Is there a gap in a qutrit chain with the moves 01 ↔ 10 and 02 ↔ 11 ↔ 20?

Each site of an infinite chain has the states |0⟩, |1⟩, |2⟩, and H = Σhᵢ, where hᵢ acts on 2 consecutive sites as P₁ + P₂ + (1/2)P₃, with orthogonal projectors on
P₁: 2|01⟩ − |10⟩
P₂: 3|02⟩ + 2|11⟩ − |20⟩
P₃: the span of |12⟩, |21⟩, |22⟩
Bound Δ, the infimum of the positive spectrum over all finite defects and domain walls between zero-energy states.

All bounds are rounded outwards (lower ones down, upper ones up). The percentage width comes from the printed bounds, as does the percentage after “at least”, which is rounded down.

The moves conserve the count N(1) + 2N(2). Up to period 3, the repeating pattern on which no term acts is 0.

Upper bounds. H maps a finite defect in such patterns only to other shapes and positions of it, and any positive level among these is at least Δ (z is the Bloch phase per step, tried at ±1). A search of hundreds of defects for low levels gave these examples:
- …000 1 000… only hops, in steps of 1. On it 5H = 5 − 2z − 2z⁻¹. At z = 1 this is 1/5.
- …000 2 000… reaches more than 1000 shapes. Keeping 3, 10, 40, 200, 1000 of them, always adding the narrowest neighbour (widths up to 3, 10, 40, 200, 1000), and minimizing ⟨H²⟩/⟨H⟩, which ignores zero modes, gives Δ ≤ 0.238, 0.1617, 0.1616, 0.1616, 0.1616, the last at z = 1.

On 3 sites, h₁+h₂ splits the strings on which it acts into connected classes:
001 010 100: [[4,−2,0], [−2,5,−2], [0,−2,1]]/5, eigenvalues 0, 3/5, 7/5
002 011 020 101 110 200: [[45,30,−15,0,0,0], [30,76,−10,−28,0,0], [−15,−10,50,0,30,−15], [0,−28,0,70,−28,0], [0,0,30,−28,34,−10], [0,0,−15,0,−10,5]]/70, characteristic polynomial x²(4900x⁴ − 19600x³ + 26991x² − 14782x + 2687), eigenvalues 0 (×2), 0.377, 0.679, 1.32, 1.62
012 021 102 111 120 201 210: [[91,0,−28,0,0,0,0], [0,80,0,30,0,−15,0], [−28,0,59,30,−15,0,0], [0,30,30,40,−10,−10,0], [0,0,−15,−10,40,0,0], [0,−15,0,−10,0,61,−28], [0,0,0,0,0,−28,49]]/70, eigenvalues 0.0926, 0.353, 0.440, 0.882, …
022 112 202 211 220: [[16,6,−3,0,0], [6,11,−2,0,0], [−3,−2,10,6,−3], [0,0,6,11,−2], [0,0,−3,−2,8]]/14, characteristic polynomial (2x − 1)²(98x³ − 294x² + 251x − 48), eigenvalues 0.268, 1/2 (×2), 1.18, 1.56
121 (and 4 more with this spectrum): 1

A short certificate, checked exactly, is M = 0.1{h₁,h₂} + 0.3{h₂,h₃} + 0.6{h₃,h₄} + 0.4{h₁,h₃} + 0.6{h₂,h₄} + {h₁,h₄} + ΣᵢΣ_P aᵢ(P) g(P) Pᵢ ≥ 0, where h = Σg(P) P:
projector | g | a₁, a₂, a₃, a₄ | g − Σa
P₁ | 1 | 0.05, 0.2, 0.5, 0.18 | 0.07
P₂ | 1 | 0.05, 0.15, 0.25, 0.48 | 0.07
P₃ | 1/2 | 0.03, 0.13, 0.27, 0 | 0.07
The anticommutators have total weight 1 at each distance up to 3, as in H², and farther terms commute and have products ≥ 0. So the translates of M add up to at most H² − 0.07H, and Δ ≥ 0.07.

Lower bounds. Let εₘ be the least nonzero level of m consecutive terms with open ends. Terms more than 1 apart commute, so their products are ≥ 0, and ‖h‖ ≤ 1. Squaring the block and adding its translates, as Knabe did, then gives Δ ≥ (mεₘ − 1)/(m − 1), which no length below makes positive. More flexibly, a semidefinite program makes Σᵢⱼhᵢhⱼ/(m − |i − j|) − γΣhᵢ/m + Y⊗1 − 1⊗Y ≥ 0 on the block, where Y acts on the excited states of m − 1 terms, within each class of strings that they connect. Over all translates Y cancels and only distant products are missing, so H² ≥ γH and Δ ≥ γ.
m | largest matrix | εₘ ≥ | in the class of | unknowns in Y | γ | seconds
2 | 7 | 0.0926 | 012 | 5 | fails (≈ −0.30) | 0.01
3 | 19 | 0.0738 | 0012 | 61 | 0.120 | 0.06
4 | 51 | 0.0686 | 00012 | 540 | 0.141 | 0.2
5 | 141 | 0.0671 | 000012 | 4455 | 0.1520 | 12

What mattered at m = 4. Each version of that inequality is limited by a worst block state (uncertified), whose products at distance 0, 1, … add up to about the best γ, in units of its energy. With Y = 0 it has 27, 55, 15, 3% of its energy on successive terms, whereas Y forces equal shares.
version | % of its energy in the leading parts of h | products by distance | γ
Y = 0 | P₃: 51, P₂: 26, P₁: 23 | 0.746, −0.895, 0.010, 0.001 | none
no products beyond distance 1 | P₁: 81, P₂: 19 | 1.0000, −0.9095 | 0.0905
full | P₁: 63, P₂: 37 | 1.000, −0.865, 0.003, 0.003 | 0.141

So 0.1520 ≤ Δ ≤ 0.1616, a width of 5.9% of the upper bound. The level ε₅ ≤ 0.0672, with 26, 61, 11, 2, <1% of its energy on successive terms, lies at least 55% below Δ: the ends put it inside the bulk gap.